12 repelling beads joined by 11 springs into a tree

Classical beads a to l move in three dimensions. Each of the springs ab, bc, bl, cd, de, dh, dk, ef, eg, hi, hj has the energy r²/2, and each of the 66 pairs of beads adds 1/r², r being their distance. Springs can cross. Enclose the lowest energy E₀.

Bounds are rounded outwards (lower ones down, upper ones up), the best c down, and energies in other dimensions up. Unless stated otherwise, gaps come from the printed bounds, and shares of the gap are rounded so that they add up.

For any w > 0, 1/r² ≥ m(w) − wr²/2 with m = √(2w), and equality at w = 2/r⁴. Giving each pair a weight w leaves Σ m(w) plus a quadratic form in the positions, with the matrix Ω = L − L(w), where L is the springs' graph Laplacian and L(w) that of the weights. So Ω ⪰ 0 proves E₀ ≥ Σ m(w).

Equal weights. The degrees are 1, 3, 2, 4, 3, 1, 1, 3, 1, 1, 1, 1, and det(λ − L) = λ(λ − 1)³(λ − 3)(λ² − 4λ + 1)(λ⁵ − 12λ⁴ + 47λ³ − 68λ² + 34λ − 4). Its lowest nonzero root, 0.1676, must cover the eigenvalue 12w of L(w), so w = 0.01396 (rounded down) and E₀ ≥ 11.02.

Paths. There are 11, 16, 17, 14, 8 pairs at graph distances D = 1, 2, 3, 4, 5. Try w = c/D⁴. By Cauchy–Schwarz a pair's r² is at most D times the sum of r² along a shortest path, so it loads each spring there by c/D³, shared equally among such paths. The loads, divided by c, are
de dh: 1 + 5/8 + 9/27 + 8/64 + 4/125 = 2.1153
cd: 1 + 4/8 + 9/27 + 10/64 + 8/125 = 2.0536
bc: 1 + 3/8 + 5/27 + 10/64 + 8/125 = 1.7804
dk: 1 + 3/8 + 5/27 + 2/64 = 1.5914
ef eg hi hj: 1 + 2/8 + 3/27 + 3/64 + 2/125 = 1.424
ab bl: 1 + 2/8 + 1/27 + 3/64 + 4/125 = 1.3659
Loads up to 1 keep Ω ⪰ 0, so c ≈ 0.4727. The unrounded c gives m ≈ 0.9724, 0.2431, 0.1080, 0.0608, 0.0389 and E₀ ≥ 17.58. Testing Ω directly allows c = 0.5978, for 19.77.

Free weights. E is convex in the Gram matrix of the beads, so its minimum in 11 dimensions is easy to find, and its unrounded distances give the best w, here rounded down.
pairs | D | r | w | m | r in 3D
ab bl | 1 | 1.306 | 0.688 | 1.17303 | 1.31
bc | 1 | 1.433 | 0.473 | 0.97263 | 1.43
cd | 1 | 1.531 | 0.364 | 0.85323 | 1.53
de dh | 1 | 1.566 | 0.332 | 0.81486 | 1.57
dk | 1 | 1.362 | 0.581 | 1.07796 | 1.36
ef eg hi hj | 1 | 1.326 | 0.647 | 1.13754 | 1.32–1.33
ac cl | 2 | 2.466 | 0.0541 | 0.32894 | 2.47
al | 2 | 2.049 | 0.113 | 0.47539 | 2.04
bd | 2 | 2.964 | 0.0259 | 0.22760 | 2.97
ce ch | 2 | 2.615 | 0.0427 | 0.29223 | 2.63
ck | 2 | 2.248 | 0.0782 | 0.39547 | 2.20
df dg di dj | 2 | 2.630 | 0.0418 | 0.28914 | 2.65
eh | 2 | 2.639 | 0.0412 | 0.28705 | 2.64
ek hk | 2 | 2.303 | 0.0711 | 0.37709 | 2.31
fg ij | 2 | 2.008 | 0.123 | 0.49598 | 1.97
ad dl | 3 | 3.910 | 0.00855 | 0.13077 | 3.90–3.94
be bh | 3 | 3.905 | 0.00859 | 0.13107 | 3.93
bk | 3 | 3.484 | 0.0135 | 0.16432 | 3.42
cf cg ci cj | 3 | 3.531 | 0.0128 | 0.16000 | 3.39–3.73
ei ej fh gh | 3 | 3.547 | 0.0126 | 0.15875 | 3.46–3.66
fk gk ik jk | 3 | 3.204 | 0.0189 | 0.19442 | 2.82–3.61
ae ah el hl | 4 | 4.782 | 0.00382 | 0.08741 | 4.73–4.89
ak kl | 4 | 4.359 | 0.00554 | 0.10526 | 3.95–4.63
bf bg bi bj | 4 | 4.691 | 0.00413 | 0.09088 | 4.49–4.96
fi fj gi gj | 4 | 4.339 | 0.00563 | 0.10611 | 3.87–4.57
af ag ai aj fl gl il jl | 5 | 5.501 | 0.00218 | 0.06603 | 4.98–5.83
Ω has the diagonal 0.114, 1.078, 0.84, 2.181, 1.178, 0.124, 0.124, 1.178, 0.124, 0.124, 0.098, 0.114, and exact elimination finds only the positive pivots 0.114, 0.227, 0.181, 0.449, 0.699, 0.002, 0.002, 0.07, 0.0007, 0.0005, 0.0003. So E₀ ≥ 21.577. Weights of 14 digits (0.02 s) give 21.592, and with the best of 150 descents in 3D,
21.592 ≤ E₀ ≤ 21.636.

Relative to the upper bound, the gap is 49% with equal weights, 19% with paths, 8.6% with the best c and 0.20% with free weights. The relaxed optimum spans 6 dimensions (numerically), with Σx² = 42.6, 20.3, 3.33, 2.10, 2.02, 2.02 along its principal axes. The trial has Σx² = 43.6, 20.7, 8.88. Of the gap, from unrounded values, 0.9% is the quadratic form Ω, and the tangents lose 99.1%, led by the rows of fk (56.5%), af (9.4%) and fi (9.1%). The best energies found in 1D (37.351) and in 2D (22.010) obey the same bound.